Testing a 2-RDM bound against second-order perturbation theory: 6 electrons in 6 orbitals of the molecule B=C=CN with its C2–C3–N–H7 dihedral at 90°

The molecule C₂H₄BN (SMILES B=C=CN, with its heavy atoms numbered from the left), turned about its C3–N bond so that the dihedral C2–C3–N–H7 is 90° (from 170°). Bond lengths in Å: C2–C3 1.33; C3–H6 1.09. We keep 6 electrons in 6 localized RHF/cc-pVDZ orbitals, and freeze the other 22. Filled in the mean field: 1 = σ(C3–H6), 2 = p(N), 3 = π(C2–C3). Empty: 4 = p(B), 5 = π*(C2–C3), 6 = σ*(C3–H6).

H = Σ h_pq E_pq + ½ Σ (pq|rs)(E_pq E_rs − δ_qr E_ps), where E_pq = a_p†a_q + b_p†b_q, and a and b annihilate up and down electrons. Our bounds are for this finite model, defined by these rounded integrals, with h_pq = h_qp, (pq|rs) = (qp|rs) = (rs|pq) and all others zero. Repulsion integrals under 5 were replaced by their mean field. All energies are in millihartree.
h11 = −2643, h22 = −2128, h33 = −1979, h44 = −1005, h55 = −1861, h66 = −1728, h12 = −71, h13 = 1, h16 = −217, h23 = 25, h24 = 11, h25 = −6, h26 = −21, h34 = 241, h35 = 273, h45 = −193, h46 = 2, h56 = 8
(11|11) = 709, (11|22) = 282, (11|33) = 342, (11|44) = 181, (11|55) = 419, (11|66) = 643, (22|22) = 647, (22|33) = 250, (22|44) = 155, (22|55) = 292, (22|66) = 289, (33|33) = 425, (33|44) = 290, (33|55) = 449, (33|66) = 341, (44|44) = 461, (44|55) = 269, (44|66) = 182, (55|55) = 515, (55|66) = 417, (66|66) = 636
(13|13) = 14, (15|15) = 28, (16|16) = 154, (26|26) = 10, (34|34) = 43, (35|35) = 126, (36|36) = 10, (45|45) = 17, (56|56) = 21
(11|12) = −12, (11|16) = 15, (11|23) = −6, (11|25) = 7, (11|26) = 30, (11|34) = −59, (11|35) = −107, (11|45) = 29, (22|12) = 14, (22|16) = 40, (22|24) = −11, (22|25) = −19, (22|26) = −44, (22|34) = −34, (22|35) = −49, (22|45) = 16, (33|16) = 66, (33|25) = 9, (33|26) = 9, (33|34) = −56, (33|35) = 20, (33|45) = −14, (44|16) = 21, (44|24) = 6, (44|25) = 5, (44|34) = 53, (44|35) = 59, (44|45) = −22, (55|12) = 5, (55|16) = 96, (55|25) = 10, (55|26) = 10, (55|34) = −73, (55|35) = −17, (55|45) = −5, (66|12) = −10, (66|16) = 7, (66|23) = −6, (66|25) = 6, (66|26) = 29, (66|34) = −59, (66|35) = −103, (66|45) = 27
(12|16) = 13, (13|15) = −19, (13|36) = 10, (13|56) = −15, (14|15) = 6, (15|36) = −14, (15|56) = 22, (16|26) = −8, (16|34) = −18, (16|35) = −37, (16|45) = 10, (23|35) = 6, (34|35) = 9, (35|45) = −42, (36|56) = −13

To see why a bound on the energy E of the lowest singlet is loose, we weaken the correlation. Let F = Σ ε_p n_p, where ε is the diagonal of the Fock matrix, and replace H by F + λ(H − F). Does the bound get the energy right to second order in λ, and which conditions make it do so? The variational 2-RDM (two-electron reduced density matrix) lower bound, or bootstrap, is a semidefinite program. Its unknowns are the one- and two-body moments (expectation values), and it minimizes ⟨H⟩ under conditions that the true state meets. The moments that it finds, the minimizer, need not be those of any state. They can be taken real, and averaged over spin rotations. We start with the sum rules ⟨N⟩ = 6, ⟨E_pq N⟩ = 6⟨E_pq⟩ and ⟨S²⟩ = 0, and with ⟨O†O⟩ ≥ 0 for every O that removes two electrons (the P condition), adds two (Q) or moves one (G). At each step we try further conditions, shortlist them by their results, and from that list keep the cheapest that gains at least two thirds as much as the best, as λ → 0 when we aim at weak coupling and otherwise at λ = 1.

For orbital 1, say, α1 = a1†a1, β1 = b1†b1, α1′ = 1 − α1, n1 = E11, m1 = 2 − n1, S1 is its spin, and z1, s1 and d1 project on zero, single and double occupation. A configuration lists the number of electrons in each orbital. The upper bound comes from a trial state, here the lowest singlet eigenvector, at −8293.194. Its main configurations, with their weights rounded down, are 222000 95.3%, 220020 2.8%, 022002 0.70%, 220110 0.47%, 220200 0.25%, 121011 0.18%. Numbers are computed in floating point unless they are called proved. Proved bounds are rounded outwards. Unproved energies and gains can be off by 1 in their last digit, as we round them so that they add up. Working uses the printed numbers, an expectation value given without working uses the unrounded moments, and a 0 may be a small number rounded.

The ε_p = h_pp + Σ_i [2(pp|ii) − (pi|pi)], summed over filled i, are −700, −417, −384, 204, 305 and 644. The mean-field determinant has ⟨H⟩ = −8251.
Second-order perturbation theory lowers the energy by λ² times the sum over excitations of a squared matrix element divided by the rise in F. That is 126²/1378 ≈ 11.52 for 33→55, 154²/2688 ≈ 8.82 for 11→66, 4(14² − (−14)·(−37) + 37²)/2033 ≈ 2.06 for 13→56, 43²/1176 ≈ 1.57 for 33→44, 4·18²/1932 ≈ 0.67 for 13→46, 28²/2010 ≈ 0.39 for 11→55, 2·9²/1277 ≈ 0.13 for 33→45, 2·8²/2405 ≈ 0.05 for 12→66 and 0.14 for the rest, which add up to 25.35.

At λ = 1, ½ and ¼, the lowest singlet's energy less the determinant's, divided by λ², is −42.194, −31.221 and −27.927. The gaps that P, Q and G leave, divided by λ², are 1.977, 1.247 and 1.058. Their limit as λ → 0 comes from another semidefinite program, for the first- and second-order changes in the moments, and is 0.931. It isn't zero, so P, Q and G get even the second-order energy wrong.

Step 1. We aim at weak coupling, and look at λ = ¼, with the lowest eigenvector there as the trial state. We show a few of the moments, rounded, in units of 10⁻⁶. We mostly pick ones that differ a lot from the trial state's, or that a test below depends on.
moment | meaning | trial state | minimizer
d5 | π*(C2–C3) doubly occupied | 672 | 704
z1 | σ(C3–H6) empty | 258 | 291
m1m3 | holes in σ(C3–H6) times holes in π(C2–C3) | 97 | 338
m3n6 | holes in π(C2–C3) times electrons in σ*(C3–H6) | 103 | 315
S1·S5 | spin correlation of σ(C3–H6) and π*(C2–C3) | 17 | 22
E61² | a pair from σ(C3–H6) to σ*(C3–H6) | −31206 | −32659
E31E65 | electrons from σ(C3–H6) to π(C2–C3) and from π*(C2–C3) to σ*(C3–H6) | 585 | 755
Against the trial state, the minimizer changes the terms of H that move no electrons by +0.069. Among the others, it saves most on moving a pair from σ(C3–H6) to σ*(C3–H6) (−0.056), then a pair from π(C2–C3) to π*(C2–C3) (−0.031), then two electrons from σ(C3–H6) and π(C2–C3) to π*(C2–C3) and σ*(C3–H6) (−0.021).
With K = n4 + n5 + n6 electrons excited, ⟨K(K − 1)⟩/⟨K⟩ would be 1 for double excitations alone. It is 1.00 in the trial state and 1.30 in the minimizer, whose excitations come in larger bunches.

To leading order, a double excitation's probability is the square of its amplitude, the moment that moves two electrons from given filled to given empty spin orbitals. So the sum of those squares, divided by half the number of excited electrons, should be at most 1 to that order. It is 0.998 in the trial state and 1.044 in the minimizer, which gets more amplitude than it pays for in excited electrons.

To find the numbered tests, we scan thousands of simple inequalities at the minimizer, and pick a few that it breaks, favouring short ones with a large estimated gain.

Erdahl's T2 condition is ⟨O†O + OO†⟩ ≥ 0 for any sum O of products of a creator followed by two annihilators. The three-body terms cancel.
(1) This tests the amplitude for moving two electrons from σ(C3–H6) and π*(C2–C3) to π(C2–C3) and σ*(C3–H6) with the T2 operators u = b1†a1a6, v = b1†a3a5 and w = b3†a1a5, writing (u,v) for ⟨u†v + vu†⟩.
(u,u) = ⟨α1β1′α6 + α1′β1α6′⟩ = ⟨α1′ − α1′β1′ − α1′α6 + β1′α6⟩ = 319 − 291 − 315 + 284 = −3, which is already impossible
(v,v) = ⟨β1′α3α5 + β1α3′α5′⟩ = ⟨α3′ − β1′α3′ + β1′α5 − α3′α5⟩ = 833 − 93 + 70 − 728 = 82
(w,w) = ⟨α1β3′α5 + α1′β3α5′⟩ = ⟨α1′ − α1′β3′ − α1′α5 + β3′α5⟩ = 319 − 93 − 55 + 708 = 879
(u,v) = ⟨a1†a6†a5a3⟩ = 1
(u,w) = ⟨−a6†b3†b1a5⟩ = −143
(v,w) = ⟨−a3†b3†b1a1⟩ = −109
For O = 7u + v + w, (O,O) = 49(−3) + 82 + 879 + 14(1) + 14(−143) + 2(−109) = −1392, which is impossible. The trial state gives 221.

(2) The spin of σ(C3–H6) can couple to π*(C2–C3) only while that holds one electron, and S1·S5 is −¾ in a singlet and ¼ in a triplet. So S1·S5 ≤ ¼ s5.
⟨¼ s5 − S1·S5⟩ = ¼(50) − 22 = −9.5, which is impossible. The trial state gives 5.3. Mixing in 9.5/14.8 ≈ 64% of the trial state would repair it, so alone it can close at most that much of the gap.

T1 is like T2, but for products of three annihilators. T2′ extends T2 by letting each of its two squares add its own single annihilators, on any of the same orbitals, to O. Braces limit O to some orbitals. Three sets in braces give the orbitals for each of O's three factors. Doublet or quartet limits O to that spin.
A condition's cost is its number of Lagrange multipliers: one for an equation or inequality, and r(r + 1)/2 for each spin block with r rows, which makes 2034 for P, Q and G.
Several candidates are chosen in advance, with each factor on all the filled or all the empty orbitals. They include two blocks of T2′ that we already expect, together, to get the second order right. To search for good orbitals for another condition, we estimate the gains of many choices at the λ that we look at, solve with up to three of the most promising, and list the best at that λ. Other candidates may just take the orbitals of a numbered test. In all we solve with 19 conditions, and list 13.
condition | cost | gap/λ² at 1 | at ½ | at ¼ | as λ → 0
(1) alone | 1 | 1.584 | 0.858 | 0.747 | 0.693
(2) alone | 1 | 1.977 | 1.231 | 1.024 | 0.903
T2 on {4,5,6}†{1,2,3}{1,2,3} | 423 | 1.977 | 1.247 | 1.058 | 0.931
T2 on {1,3,6} | 423 | 1.704 | 1.050 | 0.896 | 0.792
T2′ on {1,5,6} | 606 | 1.692 | 1.033 | 0.873 | 0.774
doublet T1 on {1,3,4}{1,5,6}{3,4,5,6} | 666 | 0.521 | 0.207 | 0.179 | 0.188
T2′ on {1,2,3}†{4,5,6}{4,5,6} | 825 | 1.344 | 0.431 | 0.251 | 0.176
T2′ on {4,5,6}†{1,2,3}{1,2,3} | 825 | 1.406 | 0.497 | 0.295 | 0.178
T2′ on {1,3,5,6}†{1,6}{1,3,5} | 1588 | 0.649 | 0.235 | 0.171 | 0.134
T2′ on {1,2,3}†{4,5,6}{4,5,6} plus T2′ on {4,5,6}†{1,2,3}{1,2,3} | 1650 | 1.199 | 0.306 | 0.119 | 0.000
T2 on {1,2,3}†{1,2,3}{4,5,6} | 1863 | 1.142 | 0.332 | 0.225 | 0.189
T2 on {4,5,6}†{1,2,3}{4,5,6} | 1863 | 1.375 | 0.444 | 0.268 | 0.191
doublet T1 | 2485 | 0.202 | 0.059 | 0.047 | 0.058
The cheapest that gets the second order right, to these digits, is T2′ on {1,2,3}†{4,5,6}{4,5,6} plus T2′ on {4,5,6}†{1,2,3}{1,2,3}. We keep doublet T1 on {1,3,4}{1,5,6}{3,4,5,6}.

Step 2. We aim at weak coupling, and look at λ = ¼, with the lowest eigenvector there as the trial state. The unit is now 10⁻⁷.
moment | meaning | trial state | minimizer
d6 | σ*(C3–H6) doubly occupied | 2485 | 2569
m2 | holes in p(N) | 54 | 238
m1m3 | holes in σ(C3–H6) times holes in π(C2–C3) | 973 | 1582
m2n6 | holes in p(N) times electrons in σ*(C3–H6) | 99 | 422
E62² | a pair from p(N) to σ*(C3–H6) | −23601 | −58265

The ratio of squared amplitudes to excited pairs is now 1.007.

(3) W = 8 S1·S6 + 5 S5·S6 vanishes unless σ*(C3–H6) has an unpaired electron. If only orbital 1 has one too, W ≥ −6, and if only 5 has, W ≥ −15/4. If both have, W is 13/4 in the quartet and −27/4 or ¼ in the doublets. So W ≥ −(27/4) s6.
⟨(27/4) s6 + 8 S1·S6 + 5 S5·S6⟩ = (27/4)(868) + 8(−594) + 5(−288) = −333, which is impossible. The trial state gives 241.

(4) This tests the amplitude for moving two electrons from π(C2–C3) and π*(C2–C3) to σ(C3–H6) and σ*(C3–H6) with the T1 operators u = a1a2a6 and v = a2a3a5.
(u,u) = ⟨α1α2α6 + α1′α2′α6′⟩ = ⟨α6 + α1′α2′ − α1′α6 − α2′α6⟩ = 3003 + 27 − 2930 − 105 = −5, which is already impossible
(v,v) = ⟨α2α3α5 + α2′α3′α5′⟩ = ⟨α5 + α2′α3′ − α2′α5 − α3′α5⟩ = 7162 + 15 − 43 − 6969 = 165
(u,v) = ⟨−a1†a6†a5a3⟩ = −105
For O = 2u + v, (O,O) = 4(−5) + 165 + 4(−105) = −275, which is impossible. The trial state gives 10.1.

We can ask that a few orbitals have a positive reduced density matrix, with only the electron numbers and spins that the other orbitals can complete. Its higher moments are new unknowns, shared with any other condition on those orbitals.
We solve with 15 conditions, and list 10.
condition | cost | gap/λ² at 1 | at ½ | at ¼ | as λ → 0
(4) with any coefficients | 3 | 0.513 | 0.156 | 0.116 | 0.124
density matrix of {1,5,6} | 105 | 0.517 | 0.199 | 0.159 | 0.149
T2′ on {4,5,6}†{1,2,3}{1,2,3} | 825 | 0.484 | 0.128 | 0.069 | 0.053
T2′ on {1,2,3}†{4,5,6}{4,5,6} | 825 | 0.490 | 0.130 | 0.074 | 0.064
T2′ on {1,2,3}†{4,5,6}{4,5,6} plus T2′ on {4,5,6}†{1,2,3}{1,2,3} | 1650 | 0.464 | 0.105 | 0.042 | 0.000
T2 on {4,5,6}†{1,2,3}{4,5,6} | 1863 | 0.439 | 0.125 | 0.081 | 0.060
T2 on {1,5,6}†{1,3,6}{3,4,5,6} | 2208 | 0.399 | 0.089 | 0.047 | 0.033
T2 on {1,3,5,6} | 2380 | 0.440 | 0.128 | 0.084 | 0.063
T2′ on {1,3,5,6}†{1,6}{3,4,5,6} | 2891 | 0.389 | 0.082 | 0.048 | 0.034
T2′ on {3,4,5,6}†{1,3}{3,4,5,6} | 2891 | 0.384 | 0.095 | 0.055 | 0.039
The cheapest that gets the second order right, to these digits, is T2′ on {1,2,3}†{4,5,6}{4,5,6} plus T2′ on {4,5,6}†{1,2,3}{1,2,3}. We keep T2′ on {4,5,6}†{1,2,3}{1,2,3}.

Step 3. We aim at full strength, and look at λ = 1. The unit is now 10⁻⁵.
moment | meaning | trial state | minimizer
m2 | holes in p(N) | 33 | 116
m1n6 | holes in σ(C3–H6) times electrons in σ*(C3–H6) | 3211 | 3298
n4n6 | electrons in p(B) times electrons in σ*(C3–H6) | 77 | 195
n5n6 | electrons in π*(C2–C3) times electrons in σ*(C3–H6) | 311 | 373
E61E53 | electrons from σ(C3–H6) to σ*(C3–H6) and from π(C2–C3) to π*(C2–C3) | 6130 | 6533
Against the trial state, the minimizer changes the terms of H that move no electrons by +1.26. Among the others, it saves most on moving two electrons from σ(C3–H6) and π(C2–C3) to π*(C2–C3) and σ*(C3–H6) (−0.31), then a pair from π(C2–C3) to π*(C2–C3) (−0.22), then an electron from σ(C3–H6) to σ*(C3–H6) (−0.19).

(5) This tests the amplitude for moving two electrons from π(C2–C3) and π*(C2–C3) to σ(C3–H6) and σ*(C3–H6) with the T2 operators u = b5†a1a6, v = b6†a3a6 and w = b5†a2a6.
(u,u) = ⟨α1β5′α6 + α1′β5α6′⟩ = ⟨α6 + α1′β5 − α1′α6 − β5α6⟩ = 32
(v,v) = ⟨α3α6β6′ + α3′α6′β6⟩ = ⟨α6 − α3′α6 + α3′β6 − α6β6⟩ = 173
(w,w) = ⟨α2β5′α6 + α2′β5α6′⟩ = ⟨α6 + α2′β5 − α2′α6 − β5α6⟩ = 751
(u,v) = ⟨−a1†b6†b5a3⟩ = −64
(u,w) = ⟨−a2†a1β5 + a2†a1α6⟩ = 105
(v,w) = ⟨−a2†b6†b5a3⟩ = 5
For O = 8u + 3v − w, (O,O) = 64(32) + 9(173) + 751 + 48(−64) − 16(105) − 6(5) = −426, which is impossible. The trial state gives 856.

(6) This tests the amplitude for moving an electron from σ(C3–H6) to p(N) with the T1 operators u = a1a3a6, v = a1a5a6 and w = a2a3a6.
(u,u) = ⟨α1α3α6 + α1′α3′α6′⟩ = ⟨α6 + α1′α3′ − α1′α6 − α3′α6⟩ = 907 + 72 − 862 − 103 = 14
(v,v) = ⟨α1α5α6 + α1′α5′α6′⟩ = ⟨α1′ − α1′α5 − α1′α6 + α5α6⟩ = 920 − 99 − 862 + 45 = 4
(w,w) = ⟨α2α3α6 + α2′α3′α6′⟩ = ⟨α6 + α2′α3′ − α2′α6 − α3′α6⟩ = 907 + 14 − 36 − 103 = 782
(u,v) = ⟨−a5†a3α1′ + a5†a3α6⟩ = −6 + 14 = 8
(u,w) = ⟨−a2†a1α3′ + a2†a1α6⟩ = −(−7) + 107 = 114
(v,w) = ⟨a1†a5†a3a2⟩ = 6
For O = 7u − 4v − w, (O,O) = 49(14) + 16(4) + 782 − 56(8) − 14(114) + 8(6) = −464, which is impossible. The trial state gives 217.

Three-positivity is ⟨O†O⟩ ≥ 0 for every O with terms of degree one and three, with the three-body moments as new unknowns.
We solve with 9 conditions, and list 7.
condition | cost | gap/λ² at 1 | at ½ | at ¼ | as λ → 0
T1 on {6}{1,2}{3,5} | 46 | 0.473 | 0.127 | 0.068 | 0.053
T2 on {5,6}†{6}{1,2,3} | 99 | 0.480 | 0.124 | 0.061 | 0.040
T2′ on {1,2,3}†{4,5,6}{4,5,6} | 825 | 0.464 | 0.105 | 0.042 | 0.000
three-positivity on {3,4,5} | 1094 | 0.454 | 0.123 | 0.063 | 0.043
T2 on {1,2,3}†{1,2,3}{4,5,6} | 1863 | 0.481 | 0.115 | 0.049 | 0.018
doublet T1 | 2485 | 0.193 | 0.050 | 0.025 | 0.023
quartet T2 | 4095 | 0.165 | 0.029 | 0.009 | 0.001
The cheapest that gets the second order right, to these digits, is T2′ on {1,2,3}†{4,5,6}{4,5,6}. We keep doublet T1.

Step 4. We aim at full strength, and look at λ = 1.
moment | meaning | trial state | minimizer
m1m3 | holes in σ(C3–H6) times holes in π(C2–C3) | 386 | 462
m1n4 | holes in σ(C3–H6) times electrons in p(B) | 88 | 188
n4n6 | electrons in p(B) times electrons in σ*(C3–H6) | 77 | 166
E43² | a pair from π(C2–C3) to p(B) | −9971 | −10322
E61E53 | electrons from σ(C3–H6) to σ*(C3–H6) and from π(C2–C3) to π*(C2–C3) | 6130 | 6352
Against the trial state, the minimizer changes the terms of H that move no electrons by +0.475. Among the others, it saves most on moving a pair from π(C2–C3) to p(B) (−0.151), then two electrons from σ(C3–H6) and π(C2–C3) to π*(C2–C3) and σ*(C3–H6) (−0.140), then a pair from σ(C3–H6) to σ*(C3–H6) (−0.089).

We solve with 6 conditions, and list 5.
condition | cost | gap/λ² at 1 | at ½ | at ¼ | as λ → 0
T1 on {1,2,3}{1,2,3}{4,5,6} | 423 | 0.193 | 0.049 | 0.024 | 0.023
T1 on {1,2,3}{4,5,6}{4,5,6} | 423 | 0.193 | 0.049 | 0.024 | 0.023
density matrix of {1,3,5,6} | 860 | 0.118 | 0.023 | 0.007 | 0.000
all of T1 | 2695 | 0.192 | 0.049 | 0.024 | 0.023
quartet T2 | 4095 | 0.108 | 0.019 | 0.004 | 0.000
The cheapest that gets the second order right, to these digits, is the density matrix of {1,3,5,6}. We keep the density matrix of {1,3,5,6}.

At λ = 1 the gap is now 0.118, and the error in the second-order energy has gone from 0.931 to 0.000. Leaving out each addition in turn would lose 0.000, 0.000, 0.189 and 0.075 at λ = 1. For comparison, P, Q and G would leave 0.202 with all of T1 at a cost of 2695, or 0.015 with all of T2′ at a cost of 30201.

For the conditions that we kept, the Lagrange multipliers write H as a constant plus terms with nonnegative expectation values (a sum-of-squares certificate, too long to print). Rounding them and the trial state, checking in exact arithmetic and rounding the result outwards proves −8293.313 ≤ E ≤ −8293.194.
Evaluating the certificate in the trial state shows where the remaining gap is, rounded so as to add up: 0.005 in P, 0.002 in Q, 0.057 in G, 0.039 in doublet T1 and 0.015 in the density matrix of {1,3,5,6}. The other conditions have under 0.001 each.